Sums of squares for a spin-½ chain with XX, ZZ and Z terms

Each site n ∈ ℤ has a spin ½, with Pauli matrices Xₙ, Yₙ, Zₙ, and

H = Σₙ [−XₙXₙ₊₁ − 0.5 ZₙZₙ₊₁ + 0.75 Zₙ].

Bound the ground-state energy per site, e, by writing H as a constant plus squares.

Bounds are rounded outwards (lower ones down, upper ones up), but values after ≈ are rounded to the nearest. Gaps come from the printed numbers, unless stated otherwise.

Term by term, e ≥ −2.25. Anticommuting terms do better: (−X₁X₂ + 0.75Z₁)² = 1.5625, which leaves −0.5Z₁Z₂, so e ≥ −1.25 − 0.5 = −1.75.

A square A†A has a nonnegative mean, and a Pauli string's lies in [−1, 1]. Write ≃ for equality once summed over translates.
A = 7 + 4Z₂ − 4X₁X₂ − 2Z₂Z₃ has A†A = 85 + 56Z₂ − 16Z₃ − 56X₁X₂ − 28Z₂Z₃ ≃ 85 + 40Z₁ − 56X₁X₂ − 28Z₁Z₂.
The summand of H is then ≃ (1/56) A†A − 85/56 + (1/28) Z₁, so e ≥ −85/56 − 1/28 = −87/56 ≈ −1.5536.

A better choice:
B = 11 + 8Z₂ − 4X₁X₂ − 4X₂X₃ has B†B = 217 + 176Z₂ − 88X₁X₂ − 88X₂X₃ + 32X₁X₃ ≃ 217 + 176Z₁ − 176X₁X₂ + 32X₁X₃.
C = 10 + 4Z₂ − 5Z₁Z₂ − 5X₂X₃ − X₂X₄ has C†C = 167 − 40Z₁ + 80Z₂ − 100Z₁Z₂ − 100X₂X₃ + 10X₃X₄ − 20X₂X₄ ≃ 167 + 40Z₁ − 90X₁X₂ − 100Z₁Z₂ − 20X₁X₃.
The summand of H is then ≃ 0.00312 B†B + 0.005 C†C − 1.51204 + 0.00088 Z₁ − 0.00088 X₁X₂ + 0.00016 X₁X₃, so e ≥ −1.51204 − 0.00088 − 0.00088 − 0.00016 = −1.51396.

A better choice:
D = 12 + 4Z₄ + iX₁Y₂ − 4X₂X₃ + 2iX₂Y₃ − 2X₃X₄ − 5Z₃Z₄ − 4X₄X₅ has D†D = 226 − 24Z₃ + 96Z₄ − 96X₂X₃ − 48X₃X₄ − 20Y₃Y₄ − 120Z₃Z₄ − 96X₄X₅ + 16X₂X₄ + 16X₃X₅ + 8X₁Z₂X₃ − 52X₂X₃Z₄ + 8X₂Z₃X₄ + 32X₂X₃X₄X₅ ≃ 226 + 72Z₁ − 240X₁X₂ − 20Y₁Y₂ − 120Z₁Z₂ + 32X₁X₃ − 52X₁X₂Z₃ + 16X₁Z₂X₃ + 32X₁X₂X₃X₄.
E = 12 + 12Z₂ − 6iX₁Y₂ + 2iY₁X₂ − 6X₂X₃ + 2iX₂Y₃ − iY₂X₃ − iY₁X₃ has E†E = 370 + 276Z₂ + 24Z₃ − 144X₁X₂ − 46Y₁Y₂ − 24Z₁Z₂ − 172X₂X₃ − 48Y₂Y₃ − 4Z₂Z₃ + 12X₁X₃ + 8Y₁Y₃ − 72X₁Z₂X₃ ≃ 370 + 300Z₁ − 316X₁X₂ − 94Y₁Y₂ − 28Z₁Z₂ + 12X₁X₃ + 8Y₁Y₃ − 72X₁Z₂X₃.
F = 6 + 7Z₄ + 2iX₁Y₂ + 8X₂X₃ + iX₂Y₃ − 9iY₂X₃ − 4X₃X₄ − 4X₄X₅ − 3iY₁X₃ has F†F = 276 + 144Z₂ − 16Z₃ + 84Z₄ + 54Y₁Y₂ + 96X₂X₃ − 18Z₂Z₃ − 48X₃X₄ − 48X₄X₅ − 36X₁X₃ − 64X₂X₄ + 32X₃X₅ − 32X₁Z₂X₃ + 112X₂X₃Z₄ + 8X₂Z₃X₄ − 64X₂X₃X₄X₅ ≃ 276 + 212Z₁ + 54Y₁Y₂ − 18Z₁Z₂ − 68X₁X₃ + 112X₁X₂Z₃ − 24X₁Z₂X₃ − 64X₁X₂X₃X₄.
The summand of H is then ≃ 0.00384 D†D + 0.00025 E†E + 0.00181 F†F − 1.4599 + 0.0148 Z₁ + 0.0006 X₁X₂ + 0.00256 Y₁Y₂ + 0.00038 Z₁Z₂ − 0.0028 X₁X₃ − 0.002 Y₁Y₃ − 0.00304 X₁X₂Z₃ − 0.00704 X₁X₂X₃X₄, so e ≥ −1.49312, after subtracting the sizes of the leftover strings.

Matrix-product states of bond dimension χ give e ≤ −1.4521 (χ = 2) and −1.45342 (χ = 4 to 32). From its unrounded means, the best has ⟨D†D⟩ = 2.53, ⟨E†E⟩ = 1.0 and ⟨F†F⟩ = 5.5. With their weights these contribute 0.0097 + 0.0003 + 0.0100 = 0.0200 to its excess of about 0.0397 over −1.49312, and the leftover strings the rest. The best product state found has −1.28125, which puts the correlation energy at about 0.17217. Gaps to −1.45342 below are fractions of that.

A semidefinite program finds the best squares built from all strings, of limited length, in a window of sites, with leftover terms of H bounded by their size:

most factors | most sites spanned | window | strings | e ≥ | gap | time
1 | 1 | 4 | 13 | −1.690 | 137% | 0.02 s
1 | 1 | 12 | 37 | −1.676 | 129% | 0.03 s
2 | 2 | 4 | 40 | −1.481 | 16% | 0.03 s
2 | 2 | 10 | 112 | −1.45501 | 0.92% | 0.2 s
2 | 3 | 6 | 100 | −1.4598 | 3.7% | 0.1 s
3 | 3 | 4 | 112 | −1.481 | 16% | 0.06 s
3 | 3 | 6 | 208 | −1.4597 | 3.6% | 0.6 s
2 | 3 | 10 | 184 | −1.45421 | 0.46% | 0.7 s
3 | 3 | 8 | 304 | −1.4553 | 1.1% | 5 s
3 | 4 | 6 | 397 | −1.4597 | 3.6% | 3 s

So −1.45421 ≤ e ≤ −1.45342. The lower bound comes from the row (2, 3, 10), by a separate certificate that is not printed. The row (2, 3, 10) falls from −1.45421 to −1.4554 when the squares may not use Yₙ anywhere, −1.4554 without Xₙ, −1.45433 without XₙZₙ₊₁, −1.45433 without ZₙXₙ₊₁, −1.45428 without YₙZₙ₊₁, −1.45428 without ZₙYₙ₊₁ and −1.45425 without XₙXₙ₊₁. Dropping the identity alone widens its unrounded gap by under 1%. Other strings, which it uses no more than these, were not tested.

uncertified mean | best row's optimum | trial state
XₙXₙ₊₁ | 0.423 | 0.415
ZₙZₙ₊₁ | 0.822 | 0.828
Zₙ | −0.827 | −0.832
YₙYₙ₊₁ | −0.317 | −0.318
XₙXₙ₊₂ | 0.220 | 0.207
YₙYₙ₊₂ | −0.024 | −0.024
XₙXₙ₊₁Zₙ₊₂ | −0.327 | −0.326
XₙZₙ₊₁Xₙ₊₂ | −0.049 | −0.040
XₙXₙ₊₁Xₙ₊₂Xₙ₊₃ | 0.205 | 0.193